Quantum Max Cut on a graph with 9 vertices and 17 edges

On 9 qubits, hᵢⱼ = (1 − SWAPᵢⱼ)/2 projects on a singlet. Bound the top eigenvalue λ of Σ hᵢⱼ over the 17 edges 1–2, 1–4, 1–8, 2–3, 2–4, 2–9, 3–4, 3–6, 4–5, 5–6, 5–7, 5–8, 6–7, 6–9, 7–8, 7–9, 8–9.

Bounds are rounded outwards (lower ones down, upper ones up). Percentages come from the printed bounds, and the share of λ that the matching achieves is rounded down.

Any state's score bounds λ from below. A maximum cut, {1,3,5,7,9} | {2,4,6,8}, misses 2–4, 5–7, 7–9, and scores 14/2 as a product state. Singlets on the matching 1–8, 2–9, 3–6, 5–7 leave 1/4 on the other edges, and score 4 + 13/4 = 7.25.

From above, a star of d edges has Σh ≤ (d+1)/2, so the positive parts of 2⟨h⟩ − 1 form a fractional matching. Its dual, yᵢ + yⱼ ≥ 1 with y = 1/2 on every vertex, gives λ ≤ (17 + 4.5)/2 = 10.75.

Squares of Hermitian operators are nonnegative, and expand by h² = h and {hᵢⱼ, hᵢₖ} = (hᵢⱼ + hᵢₖ − hⱼₖ)/2. Images are under the 4 symmetries generated by (1 3)(6 8) and (2 4)(5 9).
  (8 − 4(h₁₂ + h₁₄) − 5h₁₈)² = 64 − 30(h₁₂ + h₁₄) − 35h₁₈ − 8h₂₄ − 10(h₂₈ + h₄₈), weight 4, 2 images
  (9 − 4(h₁₂ + h₂₃ + h₂₉) − 3h₂₄)² = 81 − 34(h₁₂ + h₂₃ + h₂₉) − 27h₂₄ − 8(h₁₃ + h₁₉ + h₃₉) − 6(h₁₄ + h₃₄ + h₄₉), weight 4, 2 images
  (5 − 2(h₁₈ + h₅₈ + h₈₉) − 3h₇₈)² = 25 − 9(h₁₈ + h₅₈ + h₈₉) − 12h₇₈ − 2(h₁₅ + h₁₉ + h₅₉) − 3(h₁₇ + h₅₇ + h₇₉), weight 15, 2 images
  (5 − 2(h₂₉ + h₆₉ + h₈₉) − 3h₇₉)² = 25 − 9(h₂₉ + h₆₉ + h₈₉) − 12h₇₉ − 2(h₂₆ + h₂₈ + h₆₈) − 3(h₂₇ + h₆₇ + h₇₈), weight 16, 2 images
The weighted sum is ≥ 0, with constant 2×4×64 + 2×4×81 + 2×15×25 + 2×16×25 = 2710. Dropping non-edges, each coefficient of −h should reach 280:
  1–2, 1–4, 2–3, 3–4: 4×30 + 4×34 + 4×6 = 280
  1–8, 3–6: 4×35 + 15×9 = 275, short by 5 each
  2–4: 2×4×8 + 2×4×27 = 280
  2–9, 4–5: 4×34 + 16×9 = 280
  5–6, 5–8, 6–9, 8–9: 15×9 + 16×9 = 279, short by 1 each
  5–7, 7–9: 2×15×3 + 16×12 = 282
  6–7, 7–8: 15×12 + 2×16×3 = 276, short by 4 each
Since h ≤ 1, λ ≤ (2710 + 22)/280 < 9.7572.

Diagonalization certifies 8.96313 ≤ λ ≤ 8.96314. Measured from the lower end, the stars are 20% off and these squares 8.9%. At level k of a hierarchy, a semidefinite program finds the best sum of squares of degree-k polynomials in Paulis or swaps:
  Pauli level 1 (16 moments): λ ≤ 12.8119, 43% off
  swap level 1 (134 moments): λ ≤ 9.1817, 2.4% off
  Pauli level 2 (134 moments): λ ≤ 9.0771, 1.3% off
  swap level 1 plus products of two edges (469 moments, 0.4 s): λ ≤ 8.96314, <0.001% off

Uncertified ⟨h⟩ at swap level 1 (in brackets, the top eigenstate), for one edge of each symmetry class: 0.60 (0.60) on 1–2, 0.70 (0.69) on 1–8, 0.15 (0.07) on 2–4, 0.70 (0.72) on 2–9, 0.56 (0.60) on 5–6, 0.38 (0.26) on 5–7, 0.40 (0.36) on 6–7. The relaxation puts 12.196 on the 36 pairs within {1…9}, where a total spin ≥ 1/2 allows (9 − 1)(9 + 3)/8 = 12. That constraint alone gives 9.0896, closing 42% of the gap.

Total spin 9/2 scores 0. For each lower total spin S, the top eigenvalue, and its bound from swap level 1 with ⟨hS²⟩ = S(S+1)⟨h⟩ imposed:
  S = 7/2, irrep [8,1], dimension 9 − 1 = 8: x/2 ≈ 3.309, where x² − 11x + 29 = 0; bound 3.315
  S = 5/2, irrep [7,2], dimension 36 − 9 = 27: 5.999; bound 6.106
  S = 3/2, irrep [6,3], dimension 84 − 36 = 48: 7.861; bound 8.014
  S = 1/2, irrep [5,4], dimension 126 − 84 = 42: 8.963; bound 9.090
Only S = 1/2 has a bound reaching λ.

By the printed squares alone, the matching achieves 7.25/9.7572 ≥ 74.3% of λ.